A local average in the two-species Widom–Rowlinson gas on the sodalite net

The infinite sodalite net has sites A to F in each cell (x,y,z). The bonds are A–B, A–C, A–D(1,0,0), A–E(0,0,−1), B–C(0,1,0), B–D, B–F(0,0,−1), C–E, C–F(1,0,0), D–E(0,1,0), D–F, E–F and their translates, where a bare letter means cell 0. Each site is empty (0, with n = 0) or holds a particle a or b (n = 1). cᵢⱼ is 1 for two particles of different species and otherwise 0. The Boltzmann weight has a factor (1 − cᵢⱼ) for each bond and (1/4)^nᵢ for each site. Bound ⟨nᵢ⟩ on site C, averaged over the lattice's symmetries, in any periodic Gibbs state.

Bounds are rounded outwards (lower ones down, upper ones up), and the gaps between them come from the printed numbers.

Averaging over lattice symmetries and permuting the species keeps a state Gibbs. In a Gibbs state any finite set of free sites has Boltzmann probabilities given its boundary (the Dobrushin–Lanford–Ruelle equations), but the boundary's distribution is unknown. So any quantity's average lies between its least and greatest conditional mean, and terms that average to zero by symmetry may be added to it first. The tables give these conditional means, with one boundary state for each distinct row of means, and in each ⟨X⟩ is the wanted average. Boundary states that break an exclusion, or leave the free sites no allowed state, cannot occur and are left out.

Let site 0 = A be free, with the boundary 1 = B, 2 = C, 3 = D(1,0,0), 4 = E(0,0,−1). Take X = n₀ and Y = (n₁ + n₂ + n₃ + n₄)/4. By symmetry ⟨X⟩ = ⟨Y⟩.
boundary | odds 0:a:b | X | Y | X − (2/5)(X − Y) | X − (2/17)(X − Y)
0000 | 4:1:1 | 1/3 | 0 | 1/5 | 5/17
000a | 4:1:0 | 1/5 | 1/4 | 0.220 | 0.206
00aa | 4:1:0 | 1/5 | 1/2 | 0.320 | 0.235
00ab | 1:0:0 | 0 | 1/2 | 1/5 | 0.059
0aaa | 4:1:0 | 1/5 | 3/4 | 0.420 | 0.265
0aab | 1:0:0 | 0 | 3/4 | 0.300 | 0.088
aaaa | 4:1:0 | 1/5 | 1 | 0.520 | 5/17
aaab | 1:0:0 | 0 | 1 | 0.400 | 0.118
X − (2/5)(X − Y) is least at 0000 and 00ab, so ⟨X⟩ ≥ 1/5. X − (2/17)(X − Y) is greatest at 0000 and aaaa, so ⟨X⟩ ≤ 5/17.

Let sites 0 = A and 1 = B be free, with the boundary 2 = C, 3 = D(1,0,0), 4 = E(0,0,−1), 5 = C(0,1,0), 6 = D, 7 = F(0,0,−1). Take X = (n₀ + n₁)/2 and Y = (n₂ + n₃ + n₄ + n₅ + n₆ + n₇)/6. By symmetry ⟨X⟩ = ⟨Y⟩.
boundary | odds 00:0a:0b:a0:aa:b0:bb | X | Y | X − (4/13)(X − Y) | X − (3/35)(X − Y)
000000 | 16:4:4:4:1:4:1 | 5/17 | 0 | 45/221 | 32/119
00000a | 16:4:0:4:1:4:0 | 7/29 | 1/6 | 0.218 | 0.235
0000aa | 16:4:0:4:1:4:0 | 7/29 | 1/3 | 0.270 | 0.249
0000ab | 4:0:0:1:0:1:0 | 1/6 | 1/3 | 0.218 | 0.181
000aaa | 16:4:0:4:1:4:0 | 7/29 | 1/2 | 0.321 | 0.264
000aab | 4:0:0:1:0:1:0 | 1/6 | 1/2 | 0.269 | 0.195
00a00a | 16:4:0:4:1:0:0 | 1/5 | 1/3 | 0.241 | 0.211
00a0aa | 16:4:0:4:1:0:0 | 1/5 | 1/2 | 0.292 | 0.226
00a0ba | 4:0:0:1:0:0:0 | 1/10 | 1/2 | 0.223 | 0.134
00aaaa | 16:4:0:4:1:0:0 | 1/5 | 2/3 | 0.344 | 0.240
00aaba | 4:0:0:1:0:0:0 | 1/10 | 2/3 | 0.274 | 0.149
0a0bbb | 4:0:1:1:0:0:0 | 1/6 | 2/3 | 0.321 | 0.210
0aaaaa | 16:4:0:4:1:0:0 | 1/5 | 5/6 | 0.395 | 0.254
0aaaba | 4:0:0:1:0:0:0 | 1/10 | 5/6 | 0.326 | 0.163
0ab0ab | 1:0:0:0:0:0:0 | 0 | 2/3 | 0.205 | 0.057
0abaab | 1:0:0:0:0:0:0 | 0 | 5/6 | 0.256 | 0.071
aa0bbb | 4:0:1:1:0:0:0 | 1/6 | 5/6 | 0.372 | 0.224
aaaaaa | 16:4:0:4:1:0:0 | 1/5 | 1 | 0.446 | 0.2686
aaaaba | 4:0:0:1:0:0:0 | 1/10 | 1 | 0.377 | 0.177
aabaab | 1:0:0:0:0:0:0 | 0 | 1 | 0.308 | 0.086
X − (4/13)(X − Y) is least at 000000, so ⟨X⟩ ≥ 45/221. X − (3/35)(X − Y) is greatest at 000000, so ⟨X⟩ ≤ 32/119.

Using every such identity gives a linear program for the boundary states' probabilities. Each row below adds one set of free sites, which replaces any that it contains. Gaps are relative to |⟨nᵢ⟩|, which is 0.229 at the last row's midpoint.
region added | unknowns | ⟨nᵢ⟩ ≥ | ⟨nᵢ⟩ ≤ | gap | time
each single site | 13 | 0.200 | 0.295 | 41% | <0.01 s
A, B | 89 | 0.210 | 0.240 | 13% | 0.02 s
E(0,0,−1), A, B | 332 | 0.218 | 0.236 | 7.9% | 0.2 s
A, B, C | 1,356 | 0.2251 | 0.2331 | 3.5% | 3 s
E(0,0,−1), F(0,0,−1), A, B | 1,323 | 0.2252 | 0.2331 | 3.4% | 2 s

In row 3, the range is [0.000, 0.334] from one region and its own symmetries alone, [0.209, 0.250] with identities between single sites and [0.218, 0.237] with those between pairs. With the weight (1/4)^(nᵢ) changed to w^(nᵢ), row 3 gives [0.128, 0.132] at w = 1/10, [0.176, 0.185] at w = 1/6, [0.270, 0.308] at w = 2/5 and [0.318, 0.384] at w = 3/5.